Sobolev-type inequalities for a quartic-plus-sextic potential in two dimensions

(a) A particle in two dimensions has H = −∇² + V with V = 4r⁶ + 4r⁴ (ħ²/2m = 1). E₀ is its lowest energy with angular momentum ℓ = 1. Bound E₀ from below by integrals over the classically allowed region.
(b) As in (a), with ℓ = 2.

Bounds are rounded outwards (lower ones down, upper ones up), and integrals are rounded up. Gaps and percentages come from the rounded numbers as printed.

(a) Writing ψ = re^(iθ)f(r) makes f a radial function in 4 dimensions, with ∇²f = f″ + 3f′/r and weight r³.

On the line, a well −v binds with energy at most κ², where κ^(2p − 1) = Cₚ∫vᵖ, C₁ = 1/2, C₂ = 3/16 and C₃ = 5/36 (Keller's sharp form of Sobolev's inequality). In the variable ln r, H ≥ μ says that the well r²(μ − V) binds with κ ≤ 1. V increases, so for μ = V(R) it is enough that Cₚ∫r^(2p − 1)(μ − V)ᵖ dr over (0, R) is at most 1.

With r = Rs, μ − V = a(1 − s⁶) + b(1 − s⁴), where a = 4R⁶ and b = 4R⁴. Let Iₚ = ∫r^(2p − 1)(μ − V)ᵖ over (0, R).

I₁ = R²(3a/8 + b/3) = 3R⁸/2 + 4R⁶/3. At R = 0.95, with each term rounded up, that is at most 0.996 + 0.981 = 1.977, within the allowed 2, so E₀ ≥ 4·0.95⁶ + 4·0.95⁴ > 6.198.

I₂ = R⁴(9a²/80 + 27ab/140 + b²/12) = 9R¹⁶/5 + 108R¹⁴/35 + 4R¹²/3. At R = 0.98, with each term rounded up, that is at most 1.303 + 2.326 + 1.047 = 4.676, within the allowed 16/3, so E₀ ≥ 4·0.98⁶ + 4·0.98⁴ > 7.232.

I₃ = R⁶(a³/24 + 139a²b/1320 + 5ab²/56 + 8b³/315) = 8R²⁴/3 + 1112R²²/165 + 40R²⁰/7 + 512R¹⁸/315. At R = 0.95, with each term rounded up, that is at most 0.779 + 2.181 + 2.049 + 0.646 = 5.655, within the allowed 36/5, so E₀ ≥ 4·0.95⁶ + 4·0.95⁴ > 6.198.

Upper bound. The mean energy of any trial state is at least E₀. The state f = e^(−ar²/2) has ⟨rⁿ⁺²⟩/⟨rⁿ⟩ = (n + 4)/(2a), and kinetic energy 2a. So ⟨H⟩ = 2a + 96/a³ + 24/a², which has a minimum near a = 3.93, and a = 4 gives E₀ ≤ 8 + 3/2 + 3/2 = 11.

A more flexible state does better. Take f = (1 + 11r²/6)φ with φ = e^(−11r²/4), so that f′/φ = −121r³/12 − 11r/6. Averaging over the normalized φ², ⟨rⁿ⁺²⟩/⟨rⁿ⟩ = (n + 4)/11, so ⟨r²⟩ = 4/11, ⟨r⁴⟩ = 24/121, ⟨r⁶⟩ = 192/1331, ⟨r⁸⟩ = 1920/14641 and ⟨r¹⁰⟩ = 23040/161051. Then
  norm = ⟨121r⁴/36 + 11r²/3 + 1⟩ = 2/3 + 4/3 + 1 = 3
  kinetic = ⟨14641r⁶/144 + 1331r⁴/36 + 121r²/36⟩ = 44/3 + 22/3 + 11/9 = 209/9
  potential = ⟨121r¹⁰/9 + 253r⁸/9 + 56r⁶/3 + 4r⁴⟩ = 2560/1331 + 14720/3993 + 3584/1331 + 96/121 = 36320/3993
and E₀ ≤ (209/9 + 36320/3993)/3 < 10.773.

So 7.232 ≤ E₀ ≤ 10.773, a gap of 33% of the height above the bottom of the well. Numerically (uncertified) E₀ ≈ 10.7342. On the same scale the lower bounds 6.198, 7.232 and 6.198 miss it by 42%, 33% and 42%, and the upper bounds 11.000 and 10.773 by 2.5% and 0.36%.

(b) Writing ψ = r²e^(2iθ)f(r) makes f a radial function in 6 dimensions, with ∇²f = f″ + 5f′/r and weight r⁵.

In the variable ln r, H ≥ μ says that the well r²(μ − V) binds with κ ≤ 2. V increases, so for μ = V(R) it is enough that Cₚ∫r^(2p − 1)(μ − V)ᵖ dr over (0, R) is at most 2^(2p − 1).

With r = Rs, μ − V = a(1 − s⁶) + b(1 − s⁴), where a = 4R⁶ and b = 4R⁴.

I₁ = R²(3a/8 + b/3) = 3R⁸/2 + 4R⁶/3. At R = 1.04, with each term rounded up, that is at most 2.053 + 1.688 = 3.741, within the allowed 4, so E₀ ≥ 4·1.04⁶ + 4·1.04⁴ > 9.74.

I₂ = R⁴(9a²/80 + 27ab/140 + b²/12) = 9R¹⁶/5 + 108R¹⁴/35 + 4R¹²/3. At R = 1.14, with each term rounded up, that is at most 14.65 + 19.33 + 6.43 = 40.41, within the allowed 128/3, so E₀ ≥ 4·1.14⁶ + 4·1.14⁴ > 15.53.

I₃ = R⁶(a³/24 + 139a²b/1320 + 5ab²/56 + 8b³/315) = 8R²⁴/3 + 1112R²²/165 + 40R²⁰/7 + 512R¹⁸/315. At R = 1.13, with each term rounded up, that is at most 50.2 + 99.2 + 65.9 + 14.7 = 230, within the allowed 1152/5, so E₀ ≥ 4·1.13⁶ + 4·1.13⁴ > 14.84.

Upper bound. The state f = e^(−ar²/2) has ⟨rⁿ⁺²⟩/⟨rⁿ⟩ = (n + 6)/(2a), and kinetic energy 3a. So ⟨H⟩ = 3a + 240/a³ + 48/a², which has a minimum near a = 4.42, and a = 9/2 gives E₀ ≤ 27/2 + 640/243 + 64/27 = 8993/486 < 18.51.

A more flexible state does better. Take f = (1 + 3r²)φ with φ = e^(−3r²), so that f′/φ = −18r³. Averaging over the normalized φ², ⟨rⁿ⁺²⟩/⟨rⁿ⟩ = (n + 6)/12, so ⟨r²⟩ = 1/2, ⟨r⁴⟩ = 1/3, ⟨r⁶⟩ = 5/18, ⟨r⁸⟩ = 5/18 and ⟨r¹⁰⟩ = 35/108. Then
  norm = ⟨9r⁴ + 6r² + 1⟩ = 3 + 3 + 1 = 7
  kinetic = ⟨324r⁶⟩ = 90
  potential = ⟨36r¹⁰ + 60r⁸ + 28r⁶ + 4r⁴⟩ = 35/3 + 50/3 + 70/9 + 4/3 = 337/9
and E₀ ≤ (90 + 337/9)/7 = 1147/63 < 18.21.

So 15.53 ≤ E₀ ≤ 18.21, a gap of 15% of the height above the bottom of the well. Numerically (uncertified) E₀ ≈ 18.145. On the same scale the lower bounds 9.74, 15.53 and 14.84 miss it by 46%, 14% and 18%, and the upper bounds 18.51 and 18.21 by 2.0% and 0.36%.